Quantum Max Cut on a bipartite graph with 7 vertices and 9 edges

On 7 qubits, hᵢⱼ = (1 − SWAPᵢⱼ)/2 projects on a singlet. Bound the top eigenvalue λ of Σ hᵢⱼ over the 9 edges 1–2, 1–6, 2–3, 3–4, 3–6, 4–5, 4–7, 5–6, 6–7.

Bounds are rounded outwards (lower ones down, upper ones up). Percentages come from the printed bounds, and the share of λ that the matching achieves is rounded down.

Any state's score bounds λ from below. A maximum cut, {1,3,5,7} | {2,4,6}, takes every edge, and scores 9/2 as a product state. Singlets on the matching 2–3, 4–7, 5–6 leave 1/4 on the other edges, and score 3 + 6/4 = 4.5.

From above, a star of d edges has Σh ≤ (d+1)/2, so the positive parts of 2⟨h⟩ − 1 form a fractional matching. Its dual, yᵢ + yⱼ ≥ 1 with y = 1 on {2,4,6} (0 elsewhere), gives λ ≤ (9 + 3)/2 = 6.

Squares of Hermitian operators are nonnegative, and expand by h² = h and {hᵢⱼ, hᵢₖ} = (hᵢⱼ + hᵢₖ − hⱼₖ)/2.
  (3 − 2(h₁₂ + h₂₃))² = 9 − 6(h₁₂ + h₂₃) − 2h₁₃, weight 5
  (2 − (h₃₄ + h₄₅ + h₄₇))² = 4 − 2(h₃₄ + h₄₅ + h₄₇) − 0.5(h₃₅ + h₃₇ + h₅₇), weight 15
  (5 − 2(h₁₆ + h₃₆ + h₅₆ + h₆₇))² = 25 − 10(h₁₆ + h₃₆ + h₅₆ + h₆₇) − 2(h₁₃ + h₁₅ + h₁₇ + h₃₅ + h₃₇ + h₅₇), weight 3
The weighted sum is ≥ 0, with constant 5×9 + 15×4 + 3×25 = 180. Dropping non-edges, each coefficient of −h should reach 30:
  1–2: 5×6 = 30
  1–6: 3×10 = 30
  2–3: 5×6 = 30
  3–4: 15×2 = 30
  3–6: 3×10 = 30
  4–5, 4–7: 15×2 = 30
  5–6, 6–7: 3×10 = 30
So λ ≤ 180/30 = 6.

Diagonalization certifies 5.87397 ≤ λ ≤ 5.87398. Measured from the lower end, the stars are 2.1% off and these squares 2.1%. At level k of a hierarchy, a semidefinite program finds the best sum of squares of degree-k polynomials in Paulis or swaps:
  Pauli level 1 (16 moments): λ ≤ 9.0001, 53% off
  swap level 1 (81 moments): λ ≤ 5.8827, 0.15% off
  Pauli level 2 (81 moments): λ ≤ 5.8756, 0.028% off
  swap level 2 (141 moments, 0.6 s): λ ≤ 5.87398, <0.001% off

Uncertified ⟨h⟩ at swap level 1 (in brackets, the top eigenstate), for one edge of each symmetry class: 0.79 (0.79) on 1–2, 0.58 (0.59) on 1–6, 0.67 (0.66) on 2–3, 0.59 (0.59) on 3–4, 0.61 (0.61) on 3–6, 0.69 (0.69) on 4–5, 0.63 (0.63) on 5–6.

Total spin 7/2 scores 0. For each lower total spin S, the top eigenvalue, and its bound from swap level 1 with ⟨hS²⟩ = S(S+1)⟨h⟩ imposed:
  S = 5/2, irrep [6,1], dimension 7 − 1 = 6: 2.889; bound 2.889
  S = 3/2, irrep [5,2], dimension 21 − 7 = 14: 4.774; bound 4.803
  S = 1/2, irrep [4,3], dimension 35 − 21 = 14: 5.874; bound 5.880
Only S = 1/2 has a bound reaching λ.

By the printed squares alone, the matching achieves 4.5/6 ≥ 75.0% of λ.